# Completing a square for each off-diagonal term: the π electrons of the molecule CCN=CO with its N–C4 bond stretched to 1.40 Å

The molecule C₃H₇NO (SMILES CCN=CO, with its heavy atoms numbered from the left), with its N–C4 bond stretched from 1.25 to 1.40 Å. We keep 4 electrons in 3 localized RHF/6-31G* orbitals, and freeze the other 36. Filled in the mean field: 1 = p(O), 2 = π(N–C4). Empty: 3 = π*(N–C4). Only the repulsion integrals that round to at least 20 millihartree in size are kept, and the mean field of the others is included in h.

H = Σ h_pq E_pq + ½ Σ (pq|rs) (E_pq E_rs − δ_qr E_ps), where E_pq = a†_p↑ a_q↑ + a†_p↓ a_q↓. It is defined by these rounded integrals, in units of 10 millihartree, with h_pq = h_qp and (pq|rs) = (qp|rs) = (rs|pq). Any others are zero.
h11 = −181, h22 = −144, h33 = −122, h12 = −8, h13 = −5, h23 = 6
(11|11) = 72, (11|22) = 27, (11|33) = 35, (22|22) = 50, (22|33) = 47, (33|33) = 50
(13|13) = 5, (23|23) = 14
(11|13) = 11, (11|23) = −6, (22|13) = −5, (22|23) = 6, (33|13) = −4
(12|23) = −3

Proved bounds are rounded outwards, the gaps between them come from the printed numbers, and a number after “at most” is rounded up. Means, estimates and other approximate numbers below are rounded one at a time, so a list of them can miss its exact total in the last digit, and one that shows as zero may just be small. The bounds and gains that are used to compare choices come from unrounded coefficients, so a proof with rounded ones can differ from them. Choices that are combined are tuned again together, so their gains do not simply add.

The aim is to bound the lowest energy E with two up and two down electrons from below, by using the Cauchy–Schwarz inequality to trade every term that moves electrons for terms that only count them.

## A trial state

H is small enough to diagonalize numerically, so we use the ground state and its energy to choose a short trial state, allowing up to nine configurations and 30 determinants in all. For an upper bound, mix these configurations, where |↑↓2⟩ means a†_1↑ a†_2↓ a†_3↑ a†_3↓ acting on the vacuum, and so on:
φ1 = |220⟩
φ2 = |202⟩
φ3 = |022⟩
φ4 = |↑↓2⟩ − |↓↑2⟩
φ5 = |2↑↓⟩ − |2↓↑⟩
φ6 = |↑2↓⟩ − |↓2↑⟩
The determinant |220⟩ has the energy −2·181 − 2·144 + 72 + 50 + 4·27 = −420. By the Slater–Condon rules, the lower triangle of ⟨φi|H + 420|φj⟩ is
φ1: 0
φ2: 14, 66
φ3: 5, 0, 148
φ4: 0, −16, −16, 146
φ5: 0, −12, 0, −6, 88
φ6: −2, 6, −32, −12, 16, 106
Take ψ = 100 φ1 − 22 φ2 − 3 φ3 − 3 φ4 − 3 φ5 + 2 φ6. Then ⟨ψ|H + 420|ψ⟩ = −33878 and ⟨ψ|ψ⟩ = 10537, so E ≤ −420 − 33878/10537 ≤ −423.21.

## The terms to pay for

Write a1 = a_1↑ and b1 = a_1↓, x1 = a1†a1 and y1 = b1†b1 for their occupations, x1′ = 1 − x1, and so on. Let D be the part of H that is diagonal in these occupations. The ground state can be taken even or odd under reversing all spins. Then a term and its mirror image have the same mean, so we add their coefficients, and we average over each determinant and its mirror image. Measured from −420, D has the values
|220⟩ 0, |2↑↓⟩ 30, |↑2↓⟩ 48, |202⟩ 66, |↑↓2⟩ 73, |022⟩ 148

The amplitude of a single hop can depend on the other occupations. Wherever the hop can act, we can rewrite it by using x + x′ = 1 and the fixed numbers of electrons: the x′ add up to 1 and the y′ add up to 1. We choose the form whose pieces will be cheapest, which usually means factors that are rarely 1 in ψ:
a2†a1: −16 becomes −16 y1′ − 16 y2′ − 16 y3′
a3†a1: −10 + 22 y1 − 4 x2 − 10 y2 − 8 y3 becomes −32 y1′ − 2 y3′
a3†a2: 12 − 12 x1 − 12 y1 + 12 y2 becomes 12 y1′ − 12 y2′

The rest of H is then Σ t (X + X†), with these terms.

| term | X | t | 2t ⟨X⟩ in ψ |
| --- | --- | --- | --- |
| 1 | a1†b3†b2a2 | −6 | −0.05 |
| 2 | a1†b3†b1a3 | 5 | 0.00 |
| 3 | a2†b3†b2a1 | −6 | −0.01 |
| 4 | a2†b3†b2a3 | 14 | 0.02 |
| 5 | a3†b3†b1a1 | 5 | −0.28 |
| 6 | a3†b3†b2a2 | 14 | −5.85 |
| 7 | y1′a2†a1 | −16 | −0.03 |
| 8 | y2′a2†a1 | −16 | −0.20 |
| 9 | y3′a2†a1 | −16 | −0.02 |
| 10 | y1′a3†a1 | −32 | 0.04 |
| 11 | y3′a3†a1 | −2 | −0.08 |
| 12 | y1′a3†a2 | 12 | 0.01 |
| 13 | y2′a3†a2 | −12 | −0.15 |

## Choosing how to factor each term

If X = ±A†B, and α and β are positive with αβ ≥ t², then
α A†A + β B†B + t (X + X†) = (αA ± tB)†(αA ± tB)/α + (β − t²/α) B†B ≥ 0.
So the term can be traded for −α A†A − β B†B, which is diagonal. In a state where these two have the means p and q, the best ratio is α/β = q/p, and the trade costs 2|t| √(pq). We want the factoring with the smallest pq, among those with at most two fermion operators in each factor. To estimate p and q, use ψ, adding 0.001 to the probability of every determinant, without normalizing again, so that none is free.

Term 1, a1†b3†b2a2:
(b3a1)†(b2a2): ⟨x1y3⟩ ≈ 0.052 and ⟨x2y2⟩ ≈ 0.955, which costs about 2.67
−(b2†a1)†(b3†a2): ⟨x1y2′⟩ ≈ 0.049 and ⟨x2y3′⟩ ≈ 0.951, which costs about 2.59
(a2†a1)†(b3†b2): ⟨x1x2′⟩ ≈ 0.0506 and ⟨y2y3′⟩ ≈ 0.9533, which costs about 2.64
(b2†b3)†(a1†a2): ⟨y2′y3⟩ ≈ 0.051 and ⟨x1′x2⟩ ≈ 0.005, which costs about 0.19
−(a2†b3)†(a1†b2): ⟨x2′y3⟩ ≈ 0.049 and ⟨x1′y2⟩ ≈ 0.003, which costs about 0.15
(a2†b2†)†(a1†b3†): ⟨x2′y2′⟩ ≈ 0.0469 and ⟨x1′y3′⟩ ≈ 0.0014, which costs about 0.10
Take (a2†b2†)†(a1†b3†).

Term 5, a3†b3†b1a1:
(b3a3)†(b1a1): ⟨x3y3⟩ ≈ 0.0525 and ⟨x1y1⟩ ≈ 1.0007, which costs about 2.29
−(b1†a3)†(b3†a1): ⟨x3y1′⟩ ≈ 0.0037 and ⟨x1y3′⟩ ≈ 0.9519, which costs about 0.59
(a1†a3)†(b3†b1): ⟨x1′x3⟩ ≈ 0.0051 and ⟨y1y3′⟩ ≈ 0.9533, which costs about 0.70
(b1†b3)†(a3†a1): ⟨y1′y3⟩ ≈ 0.0051 and ⟨x1x3′⟩ ≈ 0.9533, which costs about 0.70
−(a1†b3)†(a3†b1): ⟨x1′y3⟩ ≈ 0.0037 and ⟨x3′y1⟩ ≈ 0.9519, which costs about 0.59
(a1†b1†)†(a3†b3†): ⟨x1′y1′⟩ ≈ 0.0019 and ⟨x3′y3′⟩ ≈ 0.9500, which costs about 0.42
Take (a1†b1†)†(a3†b3†).

Term 6, a3†b3†b2a2:
(b3a3)†(b2a2): ⟨x3y3⟩ ≈ 0.0525 and ⟨x2y2⟩ ≈ 0.9547, which costs about 6.27
−(b2†a3)†(b3†a2): ⟨x3y2′⟩ ≈ 0.0488 and ⟨x2y3′⟩ ≈ 0.9514, which costs about 6.03
(a2†a3)†(b3†b2): ⟨x2′x3⟩ ≈ 0.0506 and ⟨y2y3′⟩ ≈ 0.9533, which costs about 6.15
(b2†b3)†(a3†a2): ⟨y2′y3⟩ ≈ 0.0506 and ⟨x2x3′⟩ ≈ 0.9533, which costs about 6.15
−(a2†b3)†(a3†b2): ⟨x2′y3⟩ ≈ 0.0488 and ⟨x3′y2⟩ ≈ 0.9514, which costs about 6.03
(a2†b2†)†(a3†b3†): ⟨x2′y2′⟩ ≈ 0.0469 and ⟨x3′y3′⟩ ≈ 0.9500, which costs about 5.91
Take (a2†b2†)†(a3†b3†).

Term 8, y2′a2†a1:
(b2†a2)†(b2†a1): ⟨x2y2′⟩ ≈ 0.0037 and ⟨x1y2′⟩ ≈ 0.0488, which costs about 0.43
−(a1†b2†)†(a2†b2†): ⟨x1′y2′⟩ ≈ 0.0019 and ⟨x2′y2′⟩ ≈ 0.0469, which costs about 0.30
(y2′)†(a2†a1): ⟨y2′⟩ ≈ 0.0506 and ⟨x1x2′⟩ ≈ 0.0506, which costs about 1.62
(a1†a2)†(y2′): ⟨x1′x2⟩ ≈ 0.005 and ⟨y2′⟩ ≈ 0.051, which costs about 0.51
Take −(a1†b2†)†(a2†b2†).

## Balancing the squares

Factor the other terms by the same rule. The bound will be the lowest value of what is left of D, so no determinant may be lowered too far. Each proof is tuned with a small margin for rounding and a slight preference for small α and β, which can lower its bound a little. With the ratios that suit ψ, |↑2↓⟩ would be left at about −35.5. Shifting the ratios numerically, to make the lowest value as high as possible, gives these.

| term | t | X | α A†A | β B†B | slack in ψ |
| --- | --- | --- | --- | --- | --- |
| 1 | −6 | (a2†b2†)†(a1†b3†) | 2.03 x2′y2′ | 17.8 x1′y3′ | 0.05 |
| 2 | 5 | (a3†b1†)†(a1†b3†) | 5 x3′y1′ | 5 x1′y3′ | 0.01 |
| 3 | −6 | (a1†b2†)†(a2†b3†) | 16.2 x1′y2′ | 2.23 x2′y3′ | 0.01 |
| 4 | 14 | (a3†b2†)†(a2†b3†) | 14 x3′y2′ | 14 x2′y3′ | 0.05 |
| 5 | 5 | (a1†b1†)†(a3†b3†) | 92 x1′y1′ | 0.28 x3′y3′ | 0.06 |
| 6 | 14 | (a2†b2†)†(a3†b3†) | 59.1 x2′y2′ | 3.32 x3′y3′ | 0.02 |
| 7 | −16 | −(a1†b1†)†(a2†b1†) | 12.14 x1′y1′ | 21.1 x2′y1′ | 0.00 |
| 8 | −16 | −(a1†b2†)†(a2†b2†) | 92.3 x1′y2′ | 2.78 x2′y2′ | 0.01 |
| 9 | −16 | −(a1†b3†)†(a2†b3†) | 22.2 x1′y3′ | 11.54 x2′y3′ | 0.00 |
| 10 | −32 | −(a1†b1†)†(a3†b1†) | 46.9 x1′y1′ | 21.84 x3′y1′ | 0.08 |
| 11 | −2 | −(a1†b3†)†(a3†b3†) | 25 x1′y3′ | 0.16 x3′y3′ | 0.09 |
| 12 | 12 | −(a2†b1†)†(a3†b1†) | 23.3 x2′y1′ | 6.19 x3′y1′ | 0.04 |
| 13 | −12 | −(a2†b2†)†(a3†b2†) | 5.63 x2′y2′ | 25.6 x3′y2′ | 0.13 |

What is left of D is
|220⟩ −3.76, |2↑↓⟩ −3.685, |↑2↓⟩ −3.515, |202⟩ −3.54, |↑↓2⟩ −3.45, |022⟩ −3.04
Its lowest value gives E ≥ −420 − 3.76 = −423.76. That is at most 0.55 below the upper bound. The slacks in the table account for 0.55, and determinants that are left above the lowest for 0.01. Rounding accounts for the remaining −0.01.

## Looking for better squares

No ratios can do much better with these squares, because they can't rule out a mixture of determinants with about these probabilities, each including its mirror image, in which the terms lower the energy by as much as the squares allow:
|220⟩ 0.910, |2↑↓⟩ 0.022, |↑2↓⟩ 0.011, |202⟩ 0.051, |↑↓2⟩ 0.0030, |022⟩ 0.0026
These are rounded, and any under 0.000001 are left out, so they may not add up to exactly 1.

A new square can help only if it rules that mixture out.
- Another factoring can help only if its pq is smaller for the mixture.
- Putting 1 = a†a + aa† between A† and B, for any spin orbital, gives factors with one more fermion operator, which lower fewer determinants.
- A square of two products lets its term lower the energy, whatever its sign in ψ. If the term doesn't really lower the energy, add a third product that cancels the other two on ψ. Its cross terms change other terms' coefficients.

For each term, we scan all the other factorings, and all the ways to insert 1 just once in its present factoring, to find which cost least for the mixture. We also scan the terms' factors for a third product that cancels well. The candidates are the most promising few of each kind, judged by their costs and by the terms' signs in ψ.

With the best unrounded ratios, the squares so far give about −423.73. Here are the candidates that the scan picks, with costs from the unrounded probabilities, and each with the rise from that when all the ratios are balanced again (computed, not proved).
1. Factor some of term 2 as (b1†b3)†(a1†a3). Its cost for the mixture goes from 0.06 to 0.10. Rise: 0.00.
2. Factor some of term 3 as −(a1†b3)†(a2†b2). Its cost for the mixture goes from 0.05 to 0.09. Rise: 0.00.
3. Square a3†b2† + a2†b3† + 0.27 a2†b2† for term 4. That term's full cost for the mixture is 0.31, and it contributes 0.02 in ψ. Rise: 0.22.
4. Square a1†b3† + a2†b3† − 0.33 a1†b2† for term 9. That term's full cost for the mixture is 0.25, and it contributes −0.02 in ψ. Rise: 0.04.
5. Square a1†b1† + a3†b1† − 2.5 a1†b3† for term 10. That term's full cost for the mixture is 0.25, and it contributes 0.04 in ψ. Rise: 0.00.
We add them in turn, largest rise first, and keep up to four that each gain more than 0.03 plus 6% of the gap to the upper bound, both alone and on top of those already kept. If together they close less than 15% of that gap, we keep none.
Take candidate 3, for a bound of about −423.51.

We scan again, and try five candidates, but none raises the bound by as much as 0.01 (computed, not proved).

## The improved proof

With |A|² = A†A, subtract
14|a3†b2† + a2†b3† + 0.27 a2†b2†|², which takes 14 x3′y2′ + 14 x2′y3′ + 1.0206 x2′y2′ from D
That leaves t = 0 for term 4 and t = −4.44 for term 13.

| term | t | X | α A†A | β B†B | slack in ψ |
| --- | --- | --- | --- | --- | --- |
| 1 | −6 | (a2†b2†)†(a1†b3†) | 1.86 x2′y2′ | 19.4 x1′y3′ | 0.04 |
| 2 | 5 | (a3†b1†)†(a1†b3†) | 5 x3′y1′ | 5 x1′y3′ | 0.01 |
| 3 | −6 | (a1†b2†)†(a2†b3†) | 9.75 x1′y2′ | 3.7 x2′y3′ | 0.00 |
| 5 | 5 | (a1†b1†)†(a3†b3†) | 97 x1′y1′ | 0.26 x3′y3′ | 0.04 |
| 6 | 14 | (a2†b2†)†(a3†b3†) | 62.6 x2′y2′ | 3.14 x3′y3′ | 0.01 |
| 7 | −16 | −(a1†b1†)†(a2†b1†) | 11.38 x1′y1′ | 22.5 x2′y1′ | 0.00 |
| 8 | −16 | −(a1†b2†)†(a2†b2†) | 97.7 x1′y2′ | 2.63 x2′y2′ | 0.00 |
| 9 | −16 | −(a1†b3†)†(a2†b3†) | 13.84 x1′y3′ | 18.5 x2′y3′ | 0.00 |
| 10 | −32 | −(a1†b1†)†(a3†b1†) | 42.7 x1′y1′ | 23.99 x3′y1′ | 0.08 |
| 11 | −2 | −(a1†b3†)†(a3†b3†) | 29 x1′y3′ | 0.14 x3′y3′ | 0.07 |
| 12 | 12 | −(a2†b1†)†(a3†b1†) | 22.5 x2′y1′ | 6.4 x3′y1′ | 0.04 |
| 13 | −4.44 | −(a2†b2†)†(a3†b2†) | 1.19 x2′y2′ | 16.6 x3′y2′ | 0.01 |

What is left of D is
|220⟩ −3.54, |2↑↓⟩ −3.4, |↑2↓⟩ −3.315, |202⟩ −3.3006, |↑↓2⟩ −3.225, |022⟩ −3.08
Its lowest value gives E ≥ −420 − 3.54 = −423.54. That is at most 0.33 below the upper bound. The slacks in the table account for 0.30, the squares of three products for 0.00, and determinants that are left above the lowest for 0.01. Rounding accounts for the remaining 0.02.

## Result

So −423.54 ≤ E ≤ −423.21 is proved for this Hamiltonian. The window is 0.33 wide (about 3.3 millihartree), against the 3.21 by which the upper bound lies below the lowest determinant. Diagonalizing in floating point gives E ≈ −423.22, which isn't part of the proof.

# The same method for the π electrons of the molecule CCN=CO with its N–C4 bond stretched to 2.25 Å

The molecule C₃H₇NO (SMILES CCN=CO, with its heavy atoms numbered from the left), with its N–C4 bond stretched from 1.25 to 2.25 Å. Bond lengths in Å: C4–O 1.33. We keep 4 electrons in 3 localized RHF/6-31G* orbitals, and freeze the other 36. Filled in the mean field: 1 = π(C4–O), 2 = p(N). Empty: 3 = π*(C4–O).

H = Σ h_pq E_pq + ½ Σ (pq|rs) (E_pq E_rs − δ_qr E_ps), where E_pq = a†_p↑ a_q↑ + a†_p↓ a_q↓. It is defined by these rounded integrals, in units of 10 millihartree, with h_pq = h_qp and (pq|rs) = (qp|rs) = (rs|pq). Any others are zero.
h11 = −162, h22 = −134, h33 = −106, h13 = 9, h23 = 1
(11|11) = 68, (11|22) = 17, (11|33) = 43, (22|22) = 64, (22|33) = 23, (33|33) = 57
(13|13) = 8, (23|23) = 1
(11|12) = −1, (11|13) = −12, (11|23) = 2, (22|13) = 2, (22|23) = −5, (33|12) = 1, (33|13) = 5, (33|23) = 3
(12|13) = 1

The aim is to bound the lowest energy E with two up and two down electrons from below, by using the Cauchy–Schwarz inequality to trade every term that moves electrons for terms that only count them.

## A trial state

H is small enough to diagonalize numerically, so we use the ground state and its energy to choose a short trial state, allowing up to nine configurations and 30 determinants in all. For an upper bound, mix these configurations, where |2↑↓⟩ means a†_1↑ a†_1↓ a†_2↑ a†_3↓ acting on the vacuum, and so on:
φ1 = |220⟩
φ2 = |022⟩
φ3 = |2↑↓⟩ − |2↓↑⟩
The determinant |220⟩ has the energy −2·162 − 2·134 + 68 + 64 + 4·17 = −392. By the Slater–Condon rules, the lower triangle of ⟨φi|H + 392|φj⟩ is
φ1: 0
φ2: 8, 123
φ3: −2, −2, 64
Take ψ = 50 φ1 − 3 φ2 + φ3. Then ⟨ψ|H + 392|ψ⟩ = −1417 and ⟨ψ|ψ⟩ = 2511, so E ≤ −392 − 1417/2511 ≤ −392.56.

## The terms to pay for

The ground state can be taken even or odd under reversing all spins. Then a term and its mirror image have the same mean, so we add their coefficients, and we average over each determinant and its mirror image. Measured from −392, D has the values
|220⟩ 0, |2↑↓⟩ 31, |↑2↓⟩ 42, |↑↓2⟩ 81, |022⟩ 123, |202⟩ 137

The amplitude of a single hop can depend on the other occupations. Wherever the hop can act, we can rewrite it by using x + x′ = 1 and the fixed numbers of electrons: the x′ add up to 1 and the y′ add up to 1. We choose the form whose pieces will be cheapest, which usually means factors that are rarely 1 in ψ:
a2†a1: −2 y1 + 2 x3 + 2 y3 becomes 4 y1′ + 2 y2′
a3†a1: 18 − 24 y1 + 4 x2 + 4 y2 + 10 y3 becomes 36 y1′ + 8 y2′ + 2 y3′
a3†a2: 2 + 2 x1 + 4 y1 − 10 y2 + 6 y3 becomes 14 y2′ − 2 y3′

The rest of H is then Σ t (X + X†), with these terms.

| term | X | t | 2t ⟨X⟩ in ψ |
| --- | --- | --- | --- |
| 1 | a1†b3†b1a2 | 2 | 0.00 |
| 2 | a1†b3†b1a3 | 8 | 0.00 |
| 3 | a2†b3†b1a1 | 2 | 0.00 |
| 4 | a2†b3†b2a3 | 1 | 0.00 |
| 5 | a3†b3†b1a1 | 8 | −0.96 |
| 6 | a3†b3†b2a2 | 1 | 0.00 |
| 7 | y1′a2†a1 | 4 | 0.00 |
| 8 | y2′a2†a1 | 2 | 0.00 |
| 9 | y1′a3†a1 | 36 | 0.00 |
| 10 | y2′a3†a1 | 8 | 0.00 |
| 11 | y3′a3†a1 | 2 | 0.00 |
| 12 | y2′a3†a2 | 14 | 0.00 |
| 13 | y3′a3†a2 | −2 | −0.08 |

## Choosing how to factor each term

Term 2, a1†b3†b1a3:
(b3a1)†(b1a3): ⟨x1y3⟩ ≈ 0.0044 and ⟨x3y1⟩ ≈ 0.0044, which costs about 0.07
−(b1†a1)†(b3†a3): ⟨x1y1′⟩ ≈ 0.0020 and ⟨x3y3′⟩ ≈ 0.0024, which costs about 0.04
(a3†a1)†(b3†b1): ⟨x1x3′⟩ ≈ 0.999 and ⟨y1y3′⟩ ≈ 0.999, which costs about 15.98
(b1†b3)†(a1†a3): ⟨y1′y3⟩ ≈ 0.007 and ⟨x1′x3⟩ ≈ 0.007, which costs about 0.11
−(a3†b3)†(a1†b1): ⟨x3′y3⟩ ≈ 0.0024 and ⟨x1′y1⟩ ≈ 0.0020, which costs about 0.04
(a3†b1†)†(a1†b3†): ⟨x3′y1′⟩ ≈ 0.001 and ⟨x1′y3′⟩ ≈ 0.001, which costs about 0.02
Take (a3†b1†)†(a1†b3†).

Term 5, a3†b3†b1a1:
(b3a3)†(b1a1): ⟨x3y3⟩ ≈ 0.00758 and ⟨x1y1⟩ ≈ 1.00042, which costs about 1.39
−(b1†a3)†(b3†a1): ⟨x3y1′⟩ ≈ 0.00558 and ⟨x1y3′⟩ ≈ 0.99802, which costs about 1.19
(a1†a3)†(b3†b1): ⟨x1′x3⟩ ≈ 0.0066 and ⟨y1y3′⟩ ≈ 0.9990, which costs about 1.30
(b1†b3)†(a3†a1): ⟨y1′y3⟩ ≈ 0.0066 and ⟨x1x3′⟩ ≈ 0.9990, which costs about 1.30
−(a1†b3)†(a3†b1): ⟨x1′y3⟩ ≈ 0.00558 and ⟨x3′y1⟩ ≈ 0.99802, which costs about 1.19
(a1†b1†)†(a3†b3†): ⟨x1′y1′⟩ ≈ 0.0046 and ⟨x3′y3′⟩ ≈ 0.9966, which costs about 1.08
Take (a1†b1†)†(a3†b3†).

Term 9, y1′a3†a1:
(b1†a3)†(b1†a1): ⟨x3y1′⟩ ≈ 0.0056 and ⟨x1y1′⟩ ≈ 0.0020, which costs about 0.24
−(a1†b1†)†(a3†b1†): ⟨x1′y1′⟩ ≈ 0.0046 and ⟨x3′y1′⟩ ≈ 0.0010, which costs about 0.15
(y1′)†(a3†a1): ⟨y1′⟩ ≈ 0.00658 and ⟨x1x3′⟩ ≈ 0.99902, which costs about 5.84
(a1†a3)†(y1′): ⟨x1′x3⟩ ≈ 0.00658 and ⟨y1′⟩ ≈ 0.00658, which costs about 0.47
Take −(a1†b1†)†(a3†b1†).

Term 10, y2′a3†a1:
(b2†a3)†(b2†a1): ⟨x3y2′⟩ ≈ 0.0020 and ⟨x1y2′⟩ ≈ 0.0024, which costs about 0.04
−(a1†b2†)†(a3†b2†): ⟨x1′y2′⟩ ≈ 0.001 and ⟨x3′y2′⟩ ≈ 0.001, which costs about 0.02
(y2′)†(a3†a1): ⟨y2′⟩ ≈ 0.0034 and ⟨x1x3′⟩ ≈ 0.9990, which costs about 0.93
(a1†a3)†(y2′): ⟨x1′x3⟩ ≈ 0.0066 and ⟨y2′⟩ ≈ 0.0034, which costs about 0.08
Take −(a1†b2†)†(a3†b2†).

## Balancing the squares

Factor the other terms by the same rule. With the ratios that suit ψ, |↑2↓⟩ would be left at about −37.1. Shifting the ratios numerically, to make the lowest value as high as possible, gives these.

| term | t | X | α A†A | β B†B | slack in ψ |
| --- | --- | --- | --- | --- | --- |
| 1 | 2 | (a2†b1†)†(a1†b3†) | 14 x2′y1′ | 0.29 x1′y3′ | 0.00 |
| 2 | 8 | (a3†b1†)†(a1†b3†) | 8 x3′y1′ | 8 x1′y3′ | 0.00 |
| 3 | 2 | (a1†b1†)†(a2†b3†) | 0.9 x1′y1′ | 4.46 x2′y3′ | 0.01 |
| 4 | 1 | (a3†b2†)†(a2†b3†) | x3′y2′ | x2′y3′ | 0.00 |
| 5 | 8 | (a1†b1†)†(a3†b3†) | 91 x1′y1′ | 0.71 x3′y3′ | 0.08 |
| 6 | 1 | (a2†b2†)†(a3†b3†) | 87 x2′y2′ | 0.02 x3′y3′ | 0.02 |
| 7 | 4 | −(a1†b1†)†(a2†b1†) | 0.48 x1′y1′ | 34 x2′y1′ | 0.00 |
| 8 | 2 | −(a1†b2†)†(a2†b2†) | 2.25 x1′y2′ | 1.78 x2′y2′ | 0.00 |
| 9 | 36 | −(a1†b1†)†(a3†b1†) | 30.64 x1′y1′ | 42.3 x3′y1′ | 0.11 |
| 10 | 8 | −(a1†b2†)†(a3†b2†) | 30.9 x1′y2′ | 2.08 x3′y2′ | 0.00 |
| 11 | 2 | −(a1†b3†)†(a3†b3†) | 26 x1′y3′ | 0.16 x3′y3′ | 0.16 |
| 12 | 14 | −(a2†b2†)†(a3†b2†) | 48 x2′y2′ | 4.09 x3′y2′ | 0.00 |
| 13 | −2 | −(a2†b3†)†(a3†b3†) | 51 x2′y3′ | 0.08 x3′y3′ | 0.02 |

What is left of D is
|220⟩ −0.97, |2↑↓⟩ −0.815, |↑2↓⟩ −0.295, |↑↓2⟩ 40.425, |022⟩ −0.02, |202⟩ 0.22
Its lowest value gives E ≥ −392 − 0.97 = −392.97. That is at most 0.41 below the upper bound. The slacks in the table account for 0.40, and determinants that are left above the lowest for 0.00. Rounding accounts for the remaining 0.01.

## Looking for better squares

No ratios can do much better with these squares, because they can't rule out a mixture of determinants with about these probabilities, each including its mirror image, in which the terms lower the energy by as much as the squares allow:
|220⟩ 0.979, |2↑↓⟩ 0.0029, |↑2↓⟩ 0.011, |↑↓2⟩ 0.000049, |022⟩ 0.0074, |202⟩ 0.00012
These are rounded, and any under 0.000001 are left out, so they may not add up to exactly 1.

With the best unrounded ratios, the squares so far give about −392.93. Here are the candidates that the scan picks, with costs from the unrounded probabilities, and each with the rise from that when all the ratios are balanced again (computed, not proved).
1. Factor some of term 3 as −(a1†b3)†(a2†b1). Its cost for the mixture goes from 0.01 to 0.01. Rise: 0.00.
2. Square a1†b1† + a2†b3† + 0.08 a3†b3† for term 3. That term's full cost for the mixture is 0.01, and it contributes 0.00 in ψ. Rise: 0.02.
3. Factor some of term 4 as (b2†b3)†(a2†a3). Its cost for the mixture goes from 0.00 to 0.00. Rise: 0.00.
4. Square a1†b1† − a3†b1† + 0.06 a3†b3† for term 9. That term's full cost for the mixture is 0.45, and it contributes 0.00 in ψ. Rise: 0.32.
5. Square a2†b2† − a3†b2† + a2†b3† for term 12. That term's full cost for the mixture is 0.01, and it contributes 0.00 in ψ. Rise: 0.00.
Take candidate 4, for a bound of about −392.61.

We scan again, and try five candidates, but none adds enough to keep. The best would raise the bound by about 0.02 (computed, not proved).

## The improved proof

With |A|² = A†A, subtract
36|a1†b1† − a3†b1† + 0.06 a3†b3†|², which takes 36 x1′y1′ + 36 x3′y1′ + 0.1296 x3′y3′ from D
That leaves t = 5.84 for term 5, t = 0 for term 9 and t = −0.16 for term 11.

| term | t | X | α A†A | β B†B | slack in ψ |
| --- | --- | --- | --- | --- | --- |
| 1 | 2 | (a2†b1†)†(a1†b3†) | 2 x2′y1′ | 2 x1′y3′ | 0.00 |
| 2 | 8 | (a3†b1†)†(a1†b3†) | 8 x3′y1′ | 8 x1′y3′ | 0.00 |
| 3 | 2 | (a1†b1†)†(a2†b3†) | 1.15 x1′y1′ | 3.5 x2′y3′ | 0.01 |
| 4 | 1 | (a3†b2†)†(a2†b3†) | x3′y2′ | x2′y3′ | 0.00 |
| 5 | 5.84 | (a1†b1†)†(a3†b3†) | 85 x1′y1′ | 0.41 x3′y3′ | 0.02 |
| 6 | 1 | (a2†b2†)†(a3†b3†) | 87 x2′y2′ | 0.02 x3′y3′ | 0.02 |
| 7 | 4 | −(a1†b1†)†(a2†b1†) | 0.6 x1′y1′ | 27 x2′y1′ | 0.00 |
| 8 | 2 | −(a1†b2†)†(a2†b2†) | 2.27 x1′y2′ | 1.77 x2′y2′ | 0.00 |
| 10 | 8 | −(a1†b2†)†(a3†b2†) | 31 x1′y2′ | 2.07 x3′y2′ | 0.00 |
| 11 | −0.16 | −(a1†b3†)†(a3†b3†) | 15 x1′y3′ | 0.01 x3′y3′ | 0.01 |
| 12 | 14 | −(a2†b2†)†(a3†b2†) | 47.7 x2′y2′ | 4.11 x3′y2′ | 0.00 |
| 13 | −2 | −(a2†b3†)†(a3†b3†) | 51 x2′y3′ | 0.08 x3′y3′ | 0.02 |

What is left of D is
|220⟩ −0.6496, |2↑↓⟩ −0.34, |↑2↓⟩ 7.5, |↑↓2⟩ 49.865, |022⟩ 0.25, |202⟩ 0.53
Its lowest value gives E ≥ −392 − 0.6496 = −392.6496. That is at most 0.09 below the upper bound. The slacks in the table account for 0.08, the squares of three products for 0.00, and determinants that are left above the lowest for 0.00. Rounding accounts for the remaining 0.01.

## Result

So, rounding outwards, −392.65 ≤ E ≤ −392.56 is proved for this Hamiltonian. The window is 0.09 wide (about 0.90 millihartree), against the 0.56 by which the upper bound lies below the lowest determinant. Diagonalizing in floating point gives E ≈ −392.59, which isn't part of the proof.